The best order of 9 unequal ions in a linear harmonic trap

9 classical particles move on the x axis: 5 of kind A (charge q = 1, trap energy 0.5x² − 0.1x), 3 of kind B (charge q = 2, trap energy x² + 0.2x) and 1 of kind C (charge q = 2, trap energy x² − 0.4x). A pair at distance r adds qq′/r. Find the order in the ground state, and enclose its energy E₀.

Bounds, including the cost of other orders, are rounded outwards (lower ones down, upper ones up), and the closest rival's energy down and its slack up. Percentages come from the printed bounds.

In a fixed order each pair energy is convex in x′ − x, so it lies above its tangent at trial positions, a constant force qq′/r². The particles then decouple. With G the net force on one from the others and the linear term, minimizing kx²/2 − Gx, where k = q, gives E ≥ E_trial − Σ (kx − G)²/(2k) for that whole order. Take BBBAACAAA at −2.766, −1.685, −0.753, −0.046, 0.498, 1.202, 1.946, 2.58, 3.327. For each later particle, a row gives the distance, the pair energy and the force on that particle.
B₁ | 1.081, 3.700278, 3.42301 | 2.013, 1.987084, 0.98713 | 2.72, 0.735294, 0.27033 | 3.264, 0.612745, 0.18773 | 3.968, 1.008065, 0.25405 | 4.712, 0.424448, 0.09008 | 5.346, 0.374111, 0.06998 | 6.093, 0.328246, 0.05387
B₂ | 0.932, 4.291845, 4.60498 | 1.639, 1.220256, 0.74451 | 2.183, 0.91617, 0.41968 | 2.887, 1.385521, 0.47992 | 3.631, 0.550812, 0.1517 | 4.265, 0.468933, 0.10995 | 5.012, 0.399042, 0.07962
B₃ | 0.707, 2.828854, 4.00121 | 1.251, 1.598721, 1.27795 | 1.955, 2.046036, 1.04657 | 2.699, 0.741015, 0.27455 | 3.333, 0.60006, 0.18004 | 4.08, 0.490196, 0.12015
A₄ | 0.544, 1.838235, 3.37911 | 1.248, 1.602564, 1.28411 | 1.992, 0.502008, 0.25201 | 2.626, 0.380807, 0.14501 | 3.373, 0.296472, 0.0879
A₅ | 0.704, 2.840909, 4.03538 | 1.448, 0.690608, 0.47694 | 2.082, 0.480307, 0.2307 | 2.829, 0.353482, 0.12495
C₆ | 0.744, 2.688172, 3.61313 | 1.378, 1.451379, 1.05325 | 2.125, 0.941176, 0.44291
A₇ | 0.634, 1.577287, 2.48783 | 1.381, 0.724113, 0.52434
A₈ | 0.747, 1.338688, 1.79209
particle | G | kx | slack
B₁ | −5.53618 | −5.532 | 4.4×10⁻⁶
B₂ | −3.36735 | −3.37 | 1.8×10⁻⁶
B₃ | −1.50836 | −1.506 | 1.4×10⁻⁶
A₄ | −0.03209 | −0.046 | 9.7×10⁻⁵
A₅ | 0.4965 | 0.498 | 1.1×10⁻⁶
C₆ | 2.39074 | 2.404 | 4.4×10⁻⁵
A₇ | 1.94624 | 1.946 | 2.9×10⁻⁸
A₈ | 2.58467 | 2.58 | 1.1×10⁻⁵
A₉ | 3.32583 | 3.327 | 6.8×10⁻⁷
The rows' pair energies sum to 9.170271 + 9.232579 + 8.304882 + 4.620086 + 4.365306 + 5.080727 + 2.3014 + 1.338688, and the trap adds 21.030877. The minimum for BBBAACAAA is therefore in [65.44465, 65.44482].

trial for BBBAACAAA | lower | upper | gap/E₀
equal spacing 0.8 from −2.7, matched to the equilibrium | 52 | 68 | 24%
equilibrium rounded to 0.1 | 62.4 | 65.6 | 4.9%
equilibrium rounded to 0.01 | 65.407 | 65.447 | 0.061%
equilibrium rounded to 0.001 | 65.44465 | 65.44482 | 0.00026%

The closest rival, BBBACAAAA, taken at −2.76, −1.677, −0.741, −0.021, 0.687, 1.395, 1.973, 2.597, 3.339, has the unbalanced forces −0.003, 0.003, −0.0001, 0.0003, −0.002, 0.01, −0.012, −0.0002, 0.004, so it can't go below its energy less its slack, 65.4817 − 0.0002 = 65.4815. Certifying all 504 orders at their equilibria, in interval arithmetic, took 1.3 s. The table has the lowest 14 and the highest two.
rank | order | spacings | E, at least
1 | BBBAACAAA | 1.08, 0.93, 0.71, 0.54, 0.70, 0.74, 0.63, 0.75 | 65.44481
2 | BBBACAAAA | 1.08, 0.94, 0.72, 0.71, 0.71, 0.58, 0.62, 0.74 | 65.4816
3 | BBBAAACAA | 1.08, 0.93, 0.70, 0.53, 0.54, 0.72, 0.81, 0.76 | 65.4828
4 | ABBBACAAA | 0.96, 0.98, 0.90, 0.72, 0.72, 0.75, 0.64, 0.75 | 65.5221
5 | ABBBAACAA | 0.96, 0.98, 0.90, 0.71, 0.55, 0.73, 0.82, 0.76 | 65.5444
6 | BBABACAAA | 1.07, 0.75, 0.71, 0.71, 0.72, 0.75, 0.64, 0.75 | 65.552
7 | BBABAACAA | 1.07, 0.75, 0.70, 0.70, 0.55, 0.73, 0.82, 0.76 | 65.578
8 | ABBBCAAAA | 0.97, 0.98, 0.91, 0.90, 0.72, 0.58, 0.63, 0.75 | 65.604
9 | BBBAAAACA | 1.08, 0.93, 0.70, 0.53, 0.53, 0.55, 0.76, 0.96 | 65.608
10 | BABBACAAA | 0.87, 0.77, 0.89, 0.72, 0.72, 0.75, 0.64, 0.75 | 65.609
11 | BBBCAAAAA | 1.09, 0.94, 0.90, 0.69, 0.55, 0.57, 0.62, 0.74 | 65.614
12 | BBABCAAAA | 1.08, 0.75, 0.71, 0.89, 0.71, 0.58, 0.63, 0.74 | 65.627
13 | BABBAACAA | 0.87, 0.77, 0.89, 0.70, 0.55, 0.73, 0.82, 0.76 | 65.632
14 | ABBBAAACA | 0.96, 0.97, 0.90, 0.70, 0.54, 0.56, 0.77, 0.97 | 65.662
503 | CAAAABABB | 0.81, 0.56, 0.53, 0.51, 0.65, 0.69, 0.71, 1.04 | 70.90
504 | CAAAAABBB | 0.81, 0.56, 0.52, 0.51, 0.51, 0.66, 0.89, 1.05 | 71.19
The first equilibrium's energy is at most 65.44482. So 65.44481 ≤ E₀ ≤ 65.44482, and the ground state is BBBAACAAA. Any other order costs at least 0.036 more, about 0.055% of E₀.